Partition function of an Ising spin glass on a prism over an 8-gon

Spins σ = ±1 on sites a to p have H = −ΣJσσ′ over 24 bonds.
J = 1: ab, ah, ai, bc, bj, cd, ck, dl, ef, fg, fn, gh, hp, ij, ip, kl, lm, no, op
J = −1: de, em, go, jk, mn
Bound ln Z at kT = 2.

Bounds are rounded outwards (lower ones down, upper ones up), and the gaps between them come from the printed numbers.

As a trial state, keep only the tree ab, ai, cd, dl, em, fg, fn, hp, ij, ip, jk, kl, lm, mn, op. Correlations multiply along it, with t = tanh(1/2) = 0.4621, so the other bonds' J⟨σσ⟩ are: ah via ip, t³; bc via aijkld, −t⁷; bj via ai, t³; ck via dl, t³; de via lm, t³; ef via mn, t³; gh via fnmlkjip, t⁹; go via fnmlkjip, −t⁹; no via mlkjip, t⁷. Gibbs–Bogoliubov adds (5t³)/T to 16 ln 2 + 15 ln cosh(1/2), so ln Z ≥ 13.138. Retuning the tree's correlations gives 13.303, with em moving most, to −0.73.

If a random tree contains each bond with probability ρ, then H is the mean of tree models with couplings J/ρ, and convexity bounds ln Z from above. With the two trees
ab, bj, cd, dl, ef, fg, go, hp, ij, ip, jk, kl, lm, mn, op
ah, ai, bc, bj, ck, de, ef, em, fg, fn, gh, kl, lm, no, op
equally likely, ln Z ≤ 16 ln 2 + 9 ln cosh(1) + 6 ln cosh(1/2) ≤ 15.716. Over all 150,528 spanning trees, ρ is the effective resistance: 97/168 on ai, bj, ck, dl, em, fn, go, hp; 109/168 on ab, ah, bc, cd, de, ef, fg, gh, ij, ip, jk, kl, lm, mn, no, op. That gives 15.460.

Any n sites can hold Σρ ≤ n − 1, and within that limit the best ρ evens out |J|/ρ. The densest part is the whole graph, with Σ|J| = 24 for 15 tree bonds. So ln Z ≤ 16 ln 2 + 15 ln cosh(4/5) ≤ 15.452, whatever the signs.

Splitting Z by the relative signs of some spins merges them into one, which feels the sum of their fields. Each line bounds one branch's ln Z with its own best ρ, after any constant ΣJσσ′/T among the merged spins.
b = k: field a + 2c + l; 15 ln 2 + ln cosh(1) + 12 ln cosh(19/24) + ln cosh(1/2) ≤ 14.374
b = −k: field a + 2j − l; 15 ln 2 + ln cosh(1) + 12 ln cosh(19/24) + ln cosh(1/2) ≤ 14.374
b = k = d: field a + 3c − e + 2l; 14 ln 2 + ln cosh(3/2) + ln cosh(1) + 10 ln cosh(4/5) + ln cosh(1/2) ≤ 14.0210
b = k = −d: field a + c + e; 14 ln 2 + 10 ln cosh(3/4) + 3 ln cosh(1/2) ≤ 12.6471
b = −k = d: field a + c − e + 2j; 14 ln 2 + ln cosh(1) + 10 ln cosh(4/5) + 2 ln cosh(1/2) ≤ 13.2857
b = −k = −d: field a − c + e + 2j − 2l; 14 ln 2 + 2 ln cosh(1) + 10 ln cosh(17/20) + ln cosh(1/2) ≤ 13.9382
b = k = d = m: field a + 3c − 2e + 3l − n; 13 ln 2 + 2 ln cosh(3/2) + ln cosh(1) + 8 ln cosh(13/16) + ln cosh(1/2) ≤ 13.669
b = k = d = −m: field a + 3c + l + n; 13 ln 2 + ln cosh(3/2) + 8 ln cosh(3/4) + 3 ln cosh(1/2) ≤ 12.293
b = k = −d = m: field a + c + l − n; 13 ln 2 + 8 ln cosh(3/4) + 4 ln cosh(1/2) ≤ 11.558
b = k = −d = −m: field a + c + 2e − l + n; 13 ln 2 + ln cosh(1) + 8 ln cosh(13/16) + 3 ln cosh(1/2) ≤ 12.198
b = −k = d = m: field a + c − 2e + 2j + l − n; 13 ln 2 + 2 ln cosh(1) + 8 ln cosh(7/8) + 2 ln cosh(1/2) ≤ 12.856
b = −k = d = −m: field a + c + 2j − l + n; 13 ln 2 + ln cosh(1) + 8 ln cosh(13/16) + 3 ln cosh(1/2) ≤ 12.198
b = −k = −d = m: field a − c + 2j − l − n; 13 ln 2 + ln cosh(1) + 8 ln cosh(13/16) + 3 ln cosh(1/2) ≤ 12.198
b = −k = −d = −m: field a − c + 2e + 2j − 3l + n; 13 ln 2 + ln cosh(3/2) + 2 ln cosh(1) + 8 ln cosh(7/8) + ln cosh(1/2) ≤ 13.591
The table sums Z over these branches and those of further splits, giving each its own retuned tree for the lower bound. The spins are picked greedily for the upper bound, in an untimed search. Gaps are relative to ln Z − 16 ln 2, which by enumeration is 2.963.
spins merged | ln Z ≥ | ln Z ≤ | gap | time
bk | 13.473 | 15.068 | 54% | 0.2 s
bkd | 13.552 | 14.997 | 49% | 0.3 s
bkdm | 13.625 | 14.902 | 43% | 0.5 s
bkdmf | 13.743 | 14.805 | 36% | 0.8 s
bkdmfh | 13.912 | 14.548 | 21% | 1 s
bkdmfho | 14.025 | 14.135 | 3.7% | 1 s
bkdmfhoi | 14.052 | 14.053 | 0.034% | 0.5 s

Of eight rings of 4 bonds, bckj, fgon and ghpo are frustrated. Enumeration gives the levels −20 (×2), −18 (×12), −16 (×52), −14 (×188), … and ln Z = 14.053. Bethe's choice ρ = 1 gives 13.973, which the bounds already show to be too low. At other temperatures, without branching, ln Z is bounded as follows.
T | tree ≥ | exact | reweighted ≤
8 | 11.20 | 11.28 | 11.39
4 | 11.57 | 11.84 | 12.26
1 | 21.28 | 21.67 | 25.30
1/2 | 40.77 | 40.81 | 48.72